Bounds on the lowest ²B₂ and ⁴B₂ levels of three electrons on charges 1, 3/2 and 1 (isosceles triangle with apex angle 120°, R = 1.25 bohr)

Three electrons move in the continuum around fixed point charges: X(1) and X(3) are each a distance R from X(2), at an angle of 120°, where R = 1.25. In atomic units Ĥ = h₁ + h₂ + h₃ + 1/r₁₂ + 1/r₁₃ + 1/r₂₃, with h = −∇²/2 − 1/r_X(1) − (3/2)/r_X(2) − 1/r_X(3). Energies omit the Coulomb energy among the centres, 2·(3/2)/1.25 + 1/2.165 ≈ 2.862. The point group is C2v, with X(1) at (0, 1.08, −0.27), X(2) at (0, 0, 0.36) and X(3) at (0, −1.08, −0.27). In each of the sectors ²B₂ (transforming like y) and ⁴B₂, the levels are E₀ ≤ E₁ ≤ …, with each multiplet counted once. Enclose E₀.

Bounds are rounded outwards (lower ones and ρ down, upper ones up). Percentage gaps come from the printed numbers.

The simplest bound unites the centres. With the hydrogen-like g_A = −∇²/2 − 3.5/r_A, h = (2/7)g_X(1) + (3/7)g_X(2) + (2/7)g_X(3), so dropping the repulsion and filling each g's shells gives at least −13.78125 for doublets (1s² 2s) and −9.1875 for quartets (1s 2s 2p). The states of h below −0.293 are counted by the eigenvalues above 1 of its Birman–Schwinger kernel. Expanding that in 1518 Sturmians, with a bound on the rest, shows that eigenvalue number 31 is at most 0.948, so there are only 30: 13×a₁ + 7×b₂ + 7×b₁ + 3×a₂. Gaussian orbitals |i⟩ approximate those, and 5×a₁ + 2×b₂ + a₂ + 2×b₁ more allow for correlation. Bounds on their residuals prove h ≥ Σ eᵢ|i⟩⟨i| − 0.293(1 − P), where P projects on all 40. These are the main ones used below, with their radius about the centre of charge, their mean inverse distance from each kind of centre (which shows where they sit) and their e:

orbital | √⟨r²⟩ | ⟨1/r_X(1)⟩ | ⟨1/r_X(2)⟩ | e
1a₁ | 1.02 | 0.87 | 1.56 | −2.7360
1b₂ | 1.65 | 0.94 | 0.73 | −1.6445
2a₁ | 1.84 | 0.66 | 0.81 | −1.3374
1b₁ | 2.04 | 0.53 | 0.63 | −1.1832
3a₁ | 2.7 | 0.45 | 0.61 | −1.0205
4a₁ | 2.9 | 0.49 | 0.42 | −0.7634
2b₂ | 3.2 | 0.41 | 0.40 | −0.7061
1a₂ | 3.2 | 0.39 | 0.38 | −0.6816
3b₂ | 3.9 | 0.37 | 0.34 | −0.6753
5a₁ | 3.5 | 0.33 | 0.36 | −0.6343
4b₂ | 5.5 | 0.23 | 0.23 | −0.3949

Without repulsion a configuration has its bare energy, the sum of its e. Bazley's projection restores part of the repulsion: by Cauchy–Schwarz, 1/r₁₂ is at least the operator that is (Q r₁₂ Q)⁻¹ on a set Q of orbital pairs and 0 elsewhere. One use of it is to split Ĥ into pairs, as half the sum of hᵢ + hⱼ + 2/rᵢⱼ. Each term is then above −3.350 (³B₂) as a triplet and −3.852 (¹A₁) as a singlet. That gives (3/4)(−3.350 − 3.852) ≥ −5.402 for doublets, which have on average 3/2 pairs of each kind, and (3/2)(−3.350) ≥ −5.025 for quartets, whose three pairs are all triplets. With the three projected repulsions kept together, a state with an electron outside P is only known to lie above the other two electrons' bound plus that electron's −0.293. That is a ceiling on the bounds, at −4.596 − 0.293 = −4.889 for doublets and −3.842 − 0.293 = −4.135 for quartets. With all pairs in Q, the sectors with the lowest bounds are:

sector | lowest configuration | bare | configurations | E₀ ≥
²B₂ | (1a₁)² 1b₂ | −2.7360 − 2.7360 − 1.6445 = −7.1165 | 5325 | −5.139
²A₁ | (1a₁)² 2a₁ | −2.7360 − 2.7360 − 1.3374 = −6.8094 | 5790 | −4.944
²B₁ | (1a₁)² 1b₁ | −2.7360 − 2.7360 − 1.1832 = −6.6552 | 5325 | ceiling
²A₂ | (1a₁)² 1a₂ | −2.7360 − 2.7360 − 0.6816 = −6.1536 | 4880 | ceiling
⁴B₂ | 1a₁ 1b₂ 2a₁ | −2.7360 − 1.6445 − 1.3374 = −5.7179 | 2487 | −4.270
⁴A₂ | 1a₁ 1b₂ 1b₁ | −2.7360 − 1.6445 − 1.1832 = −5.5637 | 2362 | −4.171
⁴B₁ | 1a₁ 2a₁ 1b₁ | −2.7360 − 1.3374 − 1.1832 = −5.2566 | 2487 | ceiling
⁴A₁ | 1a₁ 2a₁ 3a₁ | −2.7360 − 1.3374 − 1.0205 = −5.0939 | 2544 | ceiling

The next bare energies in ²B₂ are (1a₁)² 2b₂ at −6.1781, (1a₁)² 3b₂ at −6.1473 and (1a₁)² 4b₂ at −5.8669. The next bare energies in ⁴B₂ are 1a₁ 1b₂ 3a₁ at −5.4010, 1a₁ 1b₂ 4a₁ at −5.1439 and 1a₁ 1b₂ 5a₁ at −5.0148. With Q limited to pairs of the lowest orbitals (42 s in all), the ceiling and the first two levels' bounds are:

orbitals | ²B₂ ceiling | E₀ ≥ | E₁ ≥ | ⁴B₂ ceiling | E₀ ≥ | E₁ ≥
2 | −4.983 | −5.397 | −5.366 | −4.367 | −5.224 | −4.907
3 | −4.971 | −5.385 | −5.354 | −4.213 | −4.905 | −4.647
4 | −4.968 | −5.382 | −5.351 | −4.177 | −4.905 | −4.647
6 | −4.951 | −5.364 | −5.333 | −4.166 | −4.508 | −4.486
9 | −4.949 | −5.226 | −5.051 | −4.159 | −4.500 | −4.479
13 | −4.945 | −5.222 | −5.047 | −4.159 | −4.382 | −4.314
30 | −4.937 | −5.211 | ceiling | −4.154 | −4.307 | −4.178
35 | −4.930 | −5.193 | ceiling | −4.151 | −4.296 | −4.172
40 | −4.889 | −5.139 | ceiling | −4.135 | −4.270 | −4.151

For a normalized ψ of K symmetrized correlated Gaussians, λ = ⟨Ĥ⟩ is an upper bound and r = (Ĥ − λ)ψ is the residual. If λ < ρ ≤ E₁, then (Ĥ − E₀)(Ĥ − ρ) ≥ 0, which gives Temple's E₀ ≥ λ − ‖r‖²/(ρ − λ). Even with half its kinetic energy, h is certified to stay above −4. So with T the electrons' kinetic energy and any s > 0, Ĥ + c ≥ (T + s)/2 for c = 12 + s/2. Dividing the product by Ĥ + c discounts the residual's short wavelengths, and gives the weighted bound E₀ ≥ λ − μ(ρ + c)/(ρ − λ) for a certified μ ≥ 2⟨r|(T + s)⁻¹|r⟩. Both norms are rounded up far enough to cover the rounding of λ.

²B₂ has ρ = −4.889, s = 2 and c = 13:

K | λ | ‖r‖² | μ | Temple's bound | weighted bound | seconds
4 | −4.998 | 2.55 | 0.136 | −28.4 | −15.119 | 0.2
8 | −5.043 | 2.12 | 0.0663 | −18.9 | −8.535 | 0.5
16 | −5.066 | 1.38 | 0.0289 | −12.87 | −6.391 | 1.7
32 | −5.077 | 0.843 | 0.00994 | −9.57 | −5.506 | 5.1
64 | −5.080 | 0.449 | 0.00281 | −7.44 | −5.200 | 16
128 | −5.0818 | 0.269 | 0.000704 | −6.48 | −5.1115 | 67
256 | −5.08208 | 0.134 | 0.000169 | −5.777 | −5.08918 | 270

In the last row ρ − λ = 0.19308, so the weighted bound subtracts 0.000169·8.111/0.19308 ≤ 0.00710.

⁴B₂ has ρ = −4.151, s = 2 and c = 13:

K | λ | ‖r‖² | μ | Temple's bound | weighted bound | seconds
4 | −4.145 | 2.38 | 0.151 | no bound | no bound | 0.4
8 | −4.203 | 1.80 | 0.0720 | −38.9 | −16.456 | 0.9
16 | −4.232 | 1.21 | 0.0325 | −19.2 | −7.783 | 2.4
32 | −4.247 | 0.770 | 0.0129 | −12.27 | −5.437 | 7.2
64 | −4.251 | 0.494 | 0.00398 | −9.20 | −4.604 | 22
128 | −4.2533 | 0.274 | 0.00108 | −6.94 | −4.3468 | 65
256 | −4.2537 | 0.134 | 0.000246 | −5.56 | −4.2749 | 280

In the last row ρ − λ = 0.1027, so the weighted bound subtracts 0.000246·8.849/0.1027 ≤ 0.0212.

Here are the lower bounds together. In brackets is each one's gap to the best upper bound, relative to the ionization energy (the ion's ground energy, from a separate trial function, less this level's upper bound: −4.555 + 5.082 = 0.527 for ²B₂) and the mean electron repulsion (1.290 for ⁴B₂).

method | ²B₂ | ⁴B₂
united centres | −13.782 (1651%) | −9.188 (383%)
bare | −7.1165 (386%) | −5.7179 (114%)
pairs | −5.402 (61%) | −5.025 (60%)
Bazley, 40 orbitals | −5.139 (11%) | −4.270 (1.3%)
Temple | −5.777 (132%) | −5.56 (101%)
weighted | −5.08918 (1.3%) | −4.2749 (1.6%)
E₀ ∈ | [−5.08918, −5.08208] | [−4.270, −4.2537]

⁴B₂ − ²B₂ is in [0.81208, 0.83548], and the first row whose bound on ⁴B₂ proves that order is "pairs". Adding at most 2.862 for the centres puts ²B₂ below −2.220, at least 0.095 below separated centres with one 1s electron on a charge 3/2, one 1s electron on a charge 1 and one 1s electron on another charge 1 (−9/8 − 1/2 − 1/2 = −2.125), which is not the only way to break up. Adding at least 2.861 for the centres puts ⁴B₂ above −1.409, at least 0.716 above separated centres with one 1s electron on a charge 3/2, one 1s electron on a charge 1 and one 1s electron on another charge 1. The lowest doublet is ²B₂, as the same methods give ²A₁ ≥ −4.944 and at least −4.889 in every other sector. The lowest quartet is ⁴B₂, as the same methods give ⁴A₂ ≥ −4.171 and at least −4.135 in every other sector. The last trial functions have these means, which are not bounds (Σ runs over the electrons or their pairs, and equivalent centres are averaged):

state | kinetic energy | r₁₂ | Σ1/rᵢⱼ | Σ1/r_X(1) | Σ1/r_X(2)
²B₂ | 2.850 | 2.20 | 1.768 | 2.427 | 3.232
⁴B₂ | 2.905 | 2.80 | 1.290 | 2.191 | 2.711